Two-electron density-matrix bounds for SeBr₂, (14e, 9o)

The model geometry is C2v, with these bond lengths in Å: each Se–Br 2.32. Angle: Br1–Se–Br2 103°. H is the Coulomb Hamiltonian of 14 electrons in the 9 natural orbitals of a ¹A₁ CASSCF/cc-pVDZ solution, with 45 inner orbitals (19 a₁, 5 a₂, 7 b₁, 14 b₂) kept full. This finite model is defined by its integrals in double precision, and its lower bounds say nothing about the continuum.

Orbitals (C2v labels; main atomic weights):
1 (b₁): π(Se–Br); Br 4p 78%, Se 4p 21%
2 (a₂): nonbonding π; Br 4p 100%
3 (b₁): π*(Se–Br); Se 4p 78%, Br 4p 22%
4 (b₂): nonbonding; Br 4p 98%
5 (a₁): mainly s; Se 4s 75%, Br 4p 20%
6 (b₂): σ(Se–Br); Br 4p 63%, Se 4p 35%
7 (a₁): σ(Se–Br); Br 4p 49%, Se 4p 48%
8 (a₁): σ*(Se–Br); Se 4p 45%, Br 4p 43%
9 (b₂): σ*(Se–Br); Se 4p 57%, Br 4p 38%

The determinant Φ with occupations |222222200⟩ lies at −7544.5892 hartree. E is H's lowest singlet eigenvalue, in millihartree (mEh) from there, and −E will be called the correlation energy. How closely does each positivity condition bound E, and what does it forbid?

Energy bounds are rounded outwards (lower ones down, upper ones up). The gaps and percentages that follow come from the printed numbers, and are rounded down where marked ≥.

⟨H⟩ is linear in the one- and two-electron density matrices (the moments), so its minimum under conditions that every state obeys is a lower bound, here certified in interval arithmetic. The minimizing moments are called the optimum. With annihilators a, occupations n = a†a and their total N, ⟨B†B⟩ ≥ 0 for any linear combination B of monomials aa (D), a†a† (Q) or a†a (G). For aaa (T1) or a†aa (T2), the three-electron terms cancel in ⟨B†B + BB†⟩ ≥ 0. The moments are spin-invariant, and obey the sum rules ⟨X(N − 14)⟩ = ⟨XS_z⟩ = 0 for X = 1 or a†a. So the 14 electrons form 28 singlet and 63 triplet pairs, and the 4 holes 3 and 3. The 492 distinct moments fill blocks of these sizes.
operators | A₁ | A₂ | B₁ | B₂
D, Q, spin 0 | 16 | 9 | 9 | 11
D, Q, spin 1 | 7 | 9 | 9 | 11
G, spin 0 | 23 | 18 | 18 | 22
G, spin 1 | 23 | 18 | 18 | 22
T1, spin 1/2 | 62 | 58 | 58 | 62
T1, spin 3/2 | 19 | 25 | 21 | 19
T2, spin 1/2 | 189 | 175 | 176 | 189
T2, spin 3/2 | 81 | 83 | 79 | 81

H couples Φ by V = 101 mEh to a function with occupations |222221111⟩ that lies Δ = 791 above it, so those two alone reach about Δ/2 − √(V² + Δ²/4) = −13. Full CI (151 ¹A₁ functions) gives a state Ψ with the leading weights |222222200⟩ 0.949, |222221111⟩ 0.019, |222222020⟩ 0.0094, |222220202⟩ 0.0065, |222222002⟩ 0.0036, |222220220⟩ 0.0036 and occupations 2.000, 1.999, 1.997, 1.997, 1.994, 1.958, 1.951, 0.055, 0.049. Ψ proves E ≤ −41.2055 and is numerically exact, so a lower bound's gap to that is its own slack. Among cheaper upper bounds, CISD (37 functions) gives −40.01 and CISDT (93 functions) gives −40.34.

In the ladder, Pauli caps each spin orbital at one electron. An eigenvalue is the least value of a condition's mean square over B with coefficients of norm 1, and the last column has those below −10⁻⁵ of the next two conditions, at each optimum.
conditions | E ≥ | gap | gap over −E | seconds | eigenvalues
D | −9309 | 9267.7945 | 22492% | 0.1 | Q −5.8, G −41
D+Pauli | −7508 | 7466.7945 | 18121% | 0.2 | Q −1.0, G −12
DQ | −84.9 | 43.6945 | 106% | 0.2 | G −0.25, T1 −0.10
DG | −72.9 | 31.6945 | 77% | 0.3 | Q −0.15, T1 −0.072
DQG | −43.33 | 2.1245 | 5.2% | 0.3 | T1 −0.0024, T2 −0.0038
DQG+T1 | −43.067 | 1.8615 | 4.5% | 0.8 | T2 −0.0035
DQG+T2 | −41.2562 | 0.0507 | 0.12% | 5.3 | –
DQG+T1+T2 | −41.2562 | 0.0507 | 0.12% | 6.3 | –

D alone lets orbital 6 [σ(Se–Br)] hold 6.39 electrons, and Pauli closes 19% of the D gap.

The D+Pauli optimum violates Q, for example on orbitals 1 [π(Se–Br)] and 2 [nonbonding π]. For B = a†₁↑a†₂↓, B†B = (1−n₁↑)(1−n₂↓) = 1 − n₁↑ − n₂↓ + n₁↑n₂↓ has the rounded mean 0.000 in Ψ, but −0.970 in that optimum. In all, Q closes 99.4% of the D+Pauli gap. Imposing this inequality alone gives E ≥ −7443, or 0.9% of the gain from Q. All of Q on these 2 orbitals gives E ≥ −7220, or 3.9% of that gain.

The DQ optimum violates G, for example on orbitals 6, 7 [σ(Se–Br)] and 8, 9 [σ*(Se–Br)]. Take B₁ = a†₈↑a₇↑, B₂ = a†₈↓a₇↓, B₃ = a†₆↑a₉↑ and B₄ = a†₆↓a₉↓.
rounded mean of | Ψ | DQ
B₁†B₁ = n₇↑(1−n₈↑) = n₇↑ − n₇↑n₈↑ | 0.964 | 0.944
B₂†B₂ = n₇↓(1−n₈↓) = n₇↓ − n₇↓n₈↓ | 0.964 | 0.944
B₃†B₃ = (1−n₆↑)n₉↑ = n₉↑ − n₆↑n₉↑ | 0.013 | 0.037
B₄†B₄ = (1−n₆↓)n₉↓ = n₉↓ − n₆↓n₉↓ | 0.013 | 0.037
B₁†B₂ = a†₇↑a₈↑a†₈↓a₇↓ = −a†₇↑a†₈↓a₈↑a₇↓ | 0.002 | 0.000
B₁†B₃ = a†₇↑a₈↑a†₆↑a₉↑ = −a†₆↑a†₇↑a₉↑a₈↑ | −0.010 | −0.153
B₁†B₄ = a†₇↑a₈↑a†₆↓a₉↓ = −a†₆↓a†₇↑a₉↓a₈↑ | −0.073 | −0.178
B₂†B₃ = a†₇↓a₈↓a†₆↑a₉↑ = −a†₆↑a†₇↓a₉↑a₈↓ | −0.073 | −0.178
B₂†B₄ = a†₇↓a₈↓a†₆↓a₉↓ = −a†₆↓a†₇↓a₉↓a₈↓ | −0.010 | −0.153
B₃†B₄ = a†₉↑a₆↑a†₆↓a₉↓ = −a†₆↓a†₉↑a₉↓a₆↑ | 0.002 | 0.000
For B = B₁ + B₂ + 2B₃ + 2B₄, the last column gives ⟨B†B⟩ = 0.944 + 0.944 + 4×0.037 + 4×0.037 + 2×0.000 − 4×0.153 − 4×0.178 − 4×0.178 − 4×0.153 + 8×0.000 = −0.464, against 1.388 in Ψ. In all, G closes 95% of the DQ gap. Imposing this 4×4 block alone gives E ≥ −80.5, or 11% of the gain from G. All of G on these 4 orbitals gives E ≥ −65.3, or 47% of that gain.

The DG optimum violates Q, for example on orbitals 1 [π(Se–Br)] and 3 [π*(Se–Br)]. For B = a†₁↑a†₃↑, B†B = (1−n₁↑)(1−n₃↑) = 1 − n₁↑ − n₃↑ + n₁↑n₃↑ has the rounded mean 0.000 in Ψ, but −0.022 in that optimum. In all, Q closes 93% of the DG gap. Imposing this inequality alone gives E ≥ −71.0, or 6.4% of the gain from Q. All of Q on these 2 orbitals gives E ≥ −70.6, or 7.8% of that gain.

The DQG optimum violates T1, for example on orbitals 5 [mainly s], 6, 7 [σ(Se–Br)] and 8, 9 [σ*(Se–Br)]. Take B₁ = a₇↓a₆↑a₅↑, B₂ = a₇↑a₆↓a₅↑, B₃ = a₉↑a₈↓a₅↑ and B₄ = a₉↓a₈↑a₅↑ (braces are anticommutators).
rounded mean of | Ψ | DQG
{B₁†, B₁} = n₅↑n₆↑n₇↓ + (1−n₅↑)(1−n₆↑)(1−n₇↓) = 1 − n₅↑ − n₆↑ − n₇↓ + n₅↑n₆↑ + n₅↑n₇↓ + n₆↑n₇↓ | 0.9625 | 0.9627
{B₂†, B₂} = n₅↑n₆↓n₇↑ + (1−n₅↑)(1−n₆↓)(1−n₇↑) | 0.9618 | 0.9622
{B₃†, B₃} = n₅↑n₈↓n₉↑ + (1−n₅↑)(1−n₈↓)(1−n₉↑) | 0.0105 | 0.0119
{B₄†, B₄} = n₅↑n₈↑n₉↓ + (1−n₅↑)(1−n₈↑)(1−n₉↓) | 0.0104 | 0.0118
{B₁†, B₂} = [n₅↑ + (1−n₅↑)]a†₆↑a†₇↓a₇↑a₆↓ = a†₆↑a†₇↓a₇↑a₆↓ | −0.0092 | −0.0104
{B₁†, B₃} = [n₅↑ + (1−n₅↑)]a†₆↑a†₇↓a₉↑a₈↓ = a†₆↑a†₇↓a₉↑a₈↓ | 0.0729 | 0.0738
{B₁†, B₄} = [n₅↑ + (1−n₅↑)]a†₆↑a†₇↓a₉↓a₈↑ = a†₆↑a†₇↓a₉↓a₈↑ | −0.0626 | −0.0724
{B₂†, B₃} = [n₅↑ + (1−n₅↑)]a†₆↓a†₇↑a₉↑a₈↓ = a†₆↓a†₇↑a₉↑a₈↓ | −0.0626 | −0.0724
{B₂†, B₄} = [n₅↑ + (1−n₅↑)]a†₆↓a†₇↑a₉↓a₈↑ = a†₆↓a†₇↑a₉↓a₈↑ | 0.0729 | 0.0738
{B₃†, B₄} = [n₅↑ + (1−n₅↑)]a†₈↓a†₉↑a₉↓a₈↑ = a†₈↓a†₉↑a₉↓a₈↑ | −0.0091 | −0.0088
For B = B₁ − B₂ − 6B₃ + 6B₄, the last column gives ⟨B†B + BB†⟩ = 0.9627 + 0.9622 + 36×0.0119 + 36×0.0118 + 2×0.0104 − 12×0.0738 − 12×0.0724 − 12×0.0724 − 12×0.0738 + 72×0.0088 = −0.0763, against 0.0983 in Ψ. In all, T1 closes 12% of the DQG gap. Imposing this 4×4 block alone gains next to nothing. All of T1 on these 5 orbitals gives E ≥ −43.30, or 11% of the gain from T1.

The DQG optimum violates T2, for example on orbitals 5 [mainly s], 7 [σ(Se–Br)] and 9 [σ*(Se–Br)]. Take B₁ = a†₉↑a₇↑a₅↑ and B₂ = a†₅↓a₉↓a₅↑.
rounded mean of | Ψ | DQG
{B₁†, B₁} = n₅↑n₇↑(1−n₉↑) + (1−n₅↑)(1−n₇↑)n₉↑ = n₉↑ + n₅↑n₇↑ − n₅↑n₉↑ − n₇↑n₉↑ | 0.9593 | 0.9577
{B₂†, B₂} = n₅↑(1−n₅↓)n₉↓ + (1−n₅↑)n₅↓(1−n₉↓) | 0.0009 | 0.0001
{B₁†, B₂} = −[n₅↑ + (1−n₅↑)]a†₅↓a†₇↑a₉↓a₉↑ = −a†₅↓a†₇↑a₉↓a₉↑ | 0.0219 | 0.0253
In the last column the cross term's size exceeds the Cauchy–Schwarz limit √(0.9577×0.0001) = 0.0098. For B = B₁ − 24B₂, ⟨B†B + BB†⟩ = 0.9577 + 576×0.0001 − 48×0.0253 = −0.1991, against 0.4265 in Ψ. In all, T2 closes 98% of the DQG gap. Imposing this 2×2 block alone gives E ≥ −43.28, or 2.4% of the gain from T2. All of T2 on these 3 orbitals gives E ≥ −43.095, or 11% of that gain.

The DQG+T1 optimum violates T2, for example on orbitals 6, 7 [σ(Se–Br)] and 8, 9 [σ*(Se–Br)]. Take B₁ = a†₆↓a₉↑a₇↑, B₂ = a†₇↓a₉↑a₆↑ and B₃ = a†₉↓a₉↑a₈↑.
rounded mean of | Ψ | DQG+T1
{B₁†, B₁} = (1−n₆↓)n₇↑n₉↑ + n₆↓(1−n₇↑)(1−n₉↑) = n₆↓ − n₆↓n₇↑ − n₆↓n₉↑ + n₇↑n₉↑ | 0.0165 | 0.0197
{B₂†, B₂} = n₆↑(1−n₇↓)n₉↑ + (1−n₆↑)n₇↓(1−n₉↑) | 0.0082 | 0.0056
{B₃†, B₃} = n₈↑n₉↑(1−n₉↓) + (1−n₈↑)(1−n₉↑)n₉↓ | 0.0015 | 0.0004
{B₁†, B₂} = −[n₉↑ + (1−n₉↑)]a†₇↑a†₇↓a₆↓a₆↑ = −a†₇↑a†₇↓a₆↓a₆↑ | −0.0107 | −0.0101
{B₁†, B₃} = [n₉↑ + (1−n₉↑)]a†₇↑a†₉↓a₈↑a₆↓ = a†₇↑a†₉↓a₈↑a₆↓ | −0.0022 | −0.0013
{B₂†, B₃} = [n₉↑ + (1−n₉↑)]a†₆↑a†₉↓a₈↑a₇↓ = a†₆↑a†₉↓a₈↑a₇↓ | 0.0006 | −0.0006
For B = B₁ + 2B₂ + 2B₃, the last column gives ⟨B†B + BB†⟩ = 0.0197 + 4×0.0056 + 4×0.0004 − 4×0.0101 − 4×0.0013 − 8×0.0006 = −0.0067, against 0.0085 in Ψ. In all, T2 closes 97% of the DQG+T1 gap. Imposing this 3×3 block alone gives E ≥ −43.021, or 2.5% of the gain from T2. All of T2 on these 4 orbitals gives E ≥ −42.927, or 7.7% of that gain.

The optima's moments, here and above, are uncertified. In this selection, n with no arrow counts both spins, and S is an orbital's spin.
rounded mean of | Ψ | DQG+T1+T2 | DQG+T1 | DQG | DQ
n₁ | 2.000 | 2.000 | 1.999 | 1.999 | 1.999
n₂ | 1.999 | 1.999 | 1.999 | 1.999 | 1.999
n₃ | 1.997 | 1.997 | 1.996 | 1.996 | 1.993
n₄ | 1.997 | 1.997 | 1.995 | 1.995 | 1.961
n₅ | 1.994 | 1.994 | 1.993 | 1.992 | 1.983
n₆ | 1.958 | 1.958 | 1.957 | 1.957 | 1.925
n₇ | 1.951 | 1.951 | 1.949 | 1.949 | 1.913
n₈ | 0.055 | 0.055 | 0.059 | 0.059 | 0.112
n₉ | 0.049 | 0.050 | 0.053 | 0.054 | 0.115
a†₈↑a†₈↓a₇↓a₇↑ | −0.097 | −0.097 | −0.105 | −0.105 | −0.183
a†₉↑a†₉↓a₆↓a₆↑ | −0.081 | −0.081 | −0.092 | −0.093 | −0.146
a†₉↑a†₉↓a₇↓a₇↑ | −0.060 | −0.060 | −0.049 | −0.042 | −0.053
S₆·S₇ | −0.014 | −0.014 | −0.015 | −0.016 | −0.013
S₈·S₉ | −0.014 | −0.014 | −0.014 | −0.013 | 0.001

So −41.2562 ≤ E ≤ −41.2055. CISD provably holds at least 40.01/43.33 ≥ 92.3% of the correlation energy by DQG, and 40.01/41.2562 ≥ 96.9% by DQG+T1+T2.